Gap at charge neutrality of a Dirac cone in a square superlattice with plane group p4mm

In the infinite plane, H = σ·p + U + mσz with p = −i∇ and

U = 0.3 C₁ + 0.8 C₂ + 0.2 C₃
m = 0.2
C₁ = cos x + cos y
C₂ = cos x cos y
C₃ = cos 2x cos y + cos x cos 2y

The coordinates are the phases of the reciprocal basis vectors b₁ and b₂, the second anticlockwise of the first, and energies are in units of ħ|b₁| times the cone's velocity. Reciprocal vectors G = (h, j) have integer entries, and |G|² = h² + j². Number the bands in order as …, −1, 1, …, continuing from the bare cones. Bound Δ = min E₁(k) − max E₋₁(k).

Bounds, including those on ‖W‖ and |k| below, are rounded outwards (lower ones down, upper ones up). Percentages and bounds on Δ come from the printed numbers.

Subdivision and term-by-term estimates bound the two entries of W = U + mσz: −0.61 ≤ 0.2 + 0.3 C₁ + 0.8 C₂ + 0.2 C₃ ≤ 2 and −1.01 ≤ −0.2 + 0.3 C₁ + 0.8 C₂ + 0.2 C₃ ≤ 1.6. So ‖W‖ ≤ 2.

H has no lowest level, so a truncated matrix A gives no bound by itself. In the window |E| < 0.61, and for |k| ≤ 0.708, an omitted wave keeps a margin d = |G| − 0.708 − 2 − 0.61. If every d is positive, the omitted block of H − E has an inverse between ±1/d, even while W is being switched on. So by the Schur complement, with N states kept, bands −1 and 1 lie between levels N/2 and N/2 + 1 of A − R and the same levels of A + R, where R = Σ W|p⟩⟨p|W/d over the omitted states. A bound counts only if it falls inside the window. Where a coarse search puts the edges:

states | least d | E₋₁ at Γ, in A | certified | E₁ at Γ, in A | certified
18 | (√4 − 0.708) − 2.61 ≈ −1.32 | −0.1063 | no bound | 0.1658 | no bound
42 | (√8 − 0.708) − 2.61 ≈ −0.49 | −0.0561 | no bound | 0.1758 | no bound
90 | (√16 − 0.708) − 2.61 ≈ 0.68 | −0.0422 | [−0.0457, −0.0372] | 0.1776 | [0.1767, 0.1788]
162 | (√26 − 0.708) − 2.61 ≈ 1.78 | −0.04128 | [−0.04137, −0.04118] | 0.17778 | [0.17776, 0.17781]

In A, E₋₁ is too low with 18, 42 or 90 states, and E₁ is too low with 18, 42 or 90 states. The lattice's symmetries, with the spin turned to match and time reversed for each reflection, leave 1/8 of the zone, a triangle with corners Γ = (0, 0), X = (1/2, 0) and M = (1/2, 1/2).

k | bare cones | E₋₁ | E₁
Γ | 0, 0 | [−0.042, −0.041] | [0.177, 0.178]
X | −0.50, 0.50 | [−0.239, −0.238] | [0.451, 0.452]
M | −0.71, 0.71 | [−0.286, −0.284] | [0.529, 0.530]

A is affine in k. On a triangle, the top Ritz value of A + R in the centre's states up to band −1 is convex, and so greatest at a corner. Six triangles give E₋₁ ≤ −0.031:

corners | top Ritz value there
Γ, (1/8, 0), (1/16, 1/16) | −0.031, −0.066, −0.054
(1/16, 1/16), (1/8, 0), (1/8, 1/8) | −0.056, −0.065, −0.093
(1/8, 0), (1/4, 0), (1/8, 1/8) | −0.070, −0.132, −0.084
(1/8, 1/8), (1/4, 0), (1/4, 1/4) | −0.093, −0.116, −0.182
(1/4, 0), X, (1/4, 1/4) | −0.132, −0.226, −0.157
(1/4, 1/4), X, M | −0.181, −0.192, −0.255

For E₁, add to A − R a large multiple of the projector on the centre's states up to band −1. By its rank, the least eigenvalue is still at most the level that bounds E₁. That is concave, and so least at a corner. Six triangles give E₁ ≥ 0.167:

corners | least eigenvalue there
Γ, (1/8, 0), (1/16, 1/16) | 0.167, 0.204, 0.192
(1/16, 1/16), (1/8, 0), (1/8, 1/8) | 0.193, 0.203, 0.234
(1/8, 0), (1/4, 0), (1/8, 1/8) | 0.208, 0.279, 0.225
(1/8, 1/8), (1/4, 0), (1/4, 1/4) | 0.234, 0.262, 0.339
(1/4, 0), X, (1/4, 1/4) | 0.279, 0.436, 0.311
(1/4, 1/4), X, M | 0.338, 0.392, 0.487

Conversely, E₋₁ ≥ −0.04137 at Γ and E₁ ≤ 0.17781 there too, so Δ ≤ 0.21918. The slack is the distance to that, as a share of its size. Now bisect the worst cell repeatedly, each half keeping its parent's bound if that is better.

triangles | max E₋₁ ≤ | min E₁ ≥ | Δ ≥ | slack | time
6 + 6 | −0.031 | 0.167 | 0.198 | 9.7% | 0.6 s
24 + 24 | −0.04118 | 0.17776 | 0.21894 | 0.11% | 2.4 s

So 0.21894 ≤ Δ ≤ 0.21918. Discarding the cells whose bounds rule them out puts the maximum within 0.016 of Γ and the minimum within 0.0079 of Γ, up to symmetry.